Temple's bound for H₆⁵⁺ as a piece of the square lattice

Nuclei 1–6, each of charge 1, are fixed in the xy plane at (0,0), (0,1), (1,1), (1,2), (2,0) and (2,1), in units of 2. An electron in ℝ³, at distances r₁, …, r₆ from them, has H = −½Δ − 1/r₁ − … − 1/r₆ in atomic units. We enclose its ground energy E from a trial function's mean ⟨H⟩ and variance σ².

Bounds are rounded outwards (lower ones down, upper ones up), and gaps come from the printed numbers. Each basis's ⟨H⟩ and Eckart's numerator are rounded up, and ρ and Eckart's denominator down.

The point group C₂v makes the sites within {1,5} and {2,6} equivalent. The distances, which the sums use unrounded, are
site | to 1 | to 2 | to 3 | to 4 | to 5 | to 6 | others' charge/distance, summed | ⟨H⟩ in its 1s orbital
1 | 0 | 2 | 2.83 | 4.47 | 4 | 4.47 | 1.55 | −2.02
2 | 2 | 0 | 2 | 2.83 | 4.47 | 4 | 1.83 | −2.27
3 | 2.83 | 2 | 0 | 2 | 2.83 | 2 | 2.21 | −2.62
4 | 4.47 | 2.83 | 2 | 0 | 4.47 | 2.83 | 1.65 | −2.12

The ground state has no node, so the group leaves it unchanged, and all trial functions below are invariant too. If ρ is at most the next level of that symmetry, then ⟨(H−E)(H−ρ)⟩ ≥ 0, so E ≥ ⟨H⟩ − σ²/(ρ − ⟨H⟩) once ⟨H⟩ < ρ. Birman–Schwinger with N Sturmian shells on each of the 6 sites and a bounded tail certifies these floors under the first three such levels:
N | lowest | second | third | time
2 | −3.70 | −3.59 | −3.53 | 20 ms
4 | −2.81 | −2.35 | −2.15 | 20 ms
6 | −2.75 | −2.19 | −1.94 | 60 ms
8 | −2.74 | −2.16 | −1.91 | 0.1 s
12 | −2.73 | −2.15 | −1.89 | 1.7 s
13 | −2.726 | −2.146 | −1.887 | 2.7 s
So take ρ = −2.15.

As a first trial function u, add up
e^(−1.2rᵢ²) for i = 1,5;
4e^(−1.2rᵢ²) for i = 2,6;
4e^(−0.15r₃²) + 10e^(−1.2r₃²);
−e^(−0.15r₄²) + 3e^(−1.2r₄²).
With T = −½Δ and V = T − H, normalized u has ⟨T⟩ = 0.567, ⟨V⟩ = 3.208, ‖Tu‖² = 1.1387, 2⟨Tu,Vu⟩ = 5.0993 and ⟨V²⟩ = 11.5286. So ⟨H⟩ is in [−2.642, −2.641] and σ² = ‖Hu‖² − ⟨H⟩² ≈ 1.1387 − 5.0993 + 11.5286 − 6.9754, from unrounded integrals, is at most 0.593, which gives E ≥ −2.642 − 0.593/0.491 ≥ −3.85.

Now give each site Gaussians with exponents 0.03×2.5ʲ, j = 0–31 for s, 1–10 for p, 1–6 for d and 2–4 for f, and keep their combinations of that symmetry; the interval integrals take 11 s. Temple uses the Ritz vector, and Lehmann's bound is Temple's maximized over the basis, which grows in j or in angular momentum, whichever gives the smaller σ². The split is the percentage of σ² within 0.1 of a site, from 0.1 to 1, and beyond 1 (uncertified).
basis | size | ⟨H⟩ | σ² ≤ | split | Temple | Lehmann | its gap/(−E)
s, j≤3 | 16 | −2.664 | 0.471 | 36/54/10 | −3.59 | −3.49 | 30%
s, j≤6 | 28 | −2.714 | 0.282 | 78/18/4 | −3.22 | −3.15 | 16%
s, j≤10 | 44 | −2.715 | 0.0759 | 66/19/15 | −2.85 | −2.85 | 5.0%
s, j≤15 | 64 | −2.7155 | 0.0312 | 17/46/37 | −2.771 | −2.768 | 1.9%
sp, j≤15 | 124 | −2.7230 | 0.00989 | 54/24/22 | −2.741 | −2.739 | 0.59%
sp, j≤20 | 144 | −2.72303 | 0.00524 | 13/46/41 | −2.7322 | −2.7306 | 0.28%
spd, j≤20 | 204 | −2.72381 | 0.000691 | 75/10/15 | −2.7251 | −2.7250 | 0.044%
spd, j≤25 | 224 | −2.723812 | 0.000235 | 27/30/43 | −2.72423 | −2.72416 | 0.013%
spdf, j≤25 | 260 | −2.723826 | 0.000116 | 54/22/24 | −2.72403 | −2.72399 | 0.0060%
spdf, j≤31 | 284 | −2.7238260 | 6.66×10⁻⁵ | 19/38/43 | −2.723943 | −2.723901 | 0.0028%
In the last row Temple's bound is 6.66×10⁻⁵/0.574 ≈ 0.00012 under ⟨H⟩, and beats the Sturmian floor −2.726.

Raising the top exponent from 7.3 to 286 divides σ² by 3.7 and lifts Temple's bound by 0.37, while the unrounded ⟨H⟩ moves by 0.002. A missing cusp costs variance in proportion to (charge × ψ)² at the site. The best ψ has |ψ| = 0.087 at {1,5}, |ψ| = 0.23 at {2,6}, |ψ| = 0.57 at {3} and |ψ| = 0.18 at {4}, which, counting every site, predicts shares of 3%, 22%, 68% and 7%; within 0.1 of the sites, the row s, j≤6 has 3%, 22%, 69% and 6% (rounded to total 100%).

Leaving out some of the 284 functions moves the two unrounded bounds as follows:
left out | ⟨H⟩ rises by | Lehmann falls by
j>10 | 6.3×10⁻⁶ | 0.080
exponents up to 0.075 | 3.9×10⁻⁷ | 1.9×10⁻⁶
p | 0.00066 | 0.0083
d | 0.00052 | 0.0041
f | 1.3×10⁻⁵ | 0.00017
those on {1,5} | 0.0017 | 0.0012
those on {2,6} | 0.012 | 0.024
those on {3} | 0.035 | 0.11
those on {4} | 0.0031 | 0.0022

The second level's floor from N = 2, −3.59, is under E itself and can't serve as ρ. With ρ = −2.35 from N = 4, Temple's last gap would be 0.00018 in place of 0.00012. Ignoring symmetry, ρ couldn't exceed the first excited level, about −2.318 (uncertified), which would widen the gap at least 1.4-fold. Lehmann's method with two levels under ρ = −1.89 gives E ≥ −2.723878. Its floor for the second level of this symmetry, with the second Ritz value, puts that level in [−2.142289, −2.142195], which is [0.58153, 0.58169] above E. By Eckart's inequality, at most (⟨H⟩ − E)/(ρ − E) ≤ 5.2×10⁻⁵/0.573 ≤ 9.1×10⁻⁵ of the last Ritz vector's squared norm lies outside the true state. Altogether −2.723878 ≤ E ≤ −2.723826.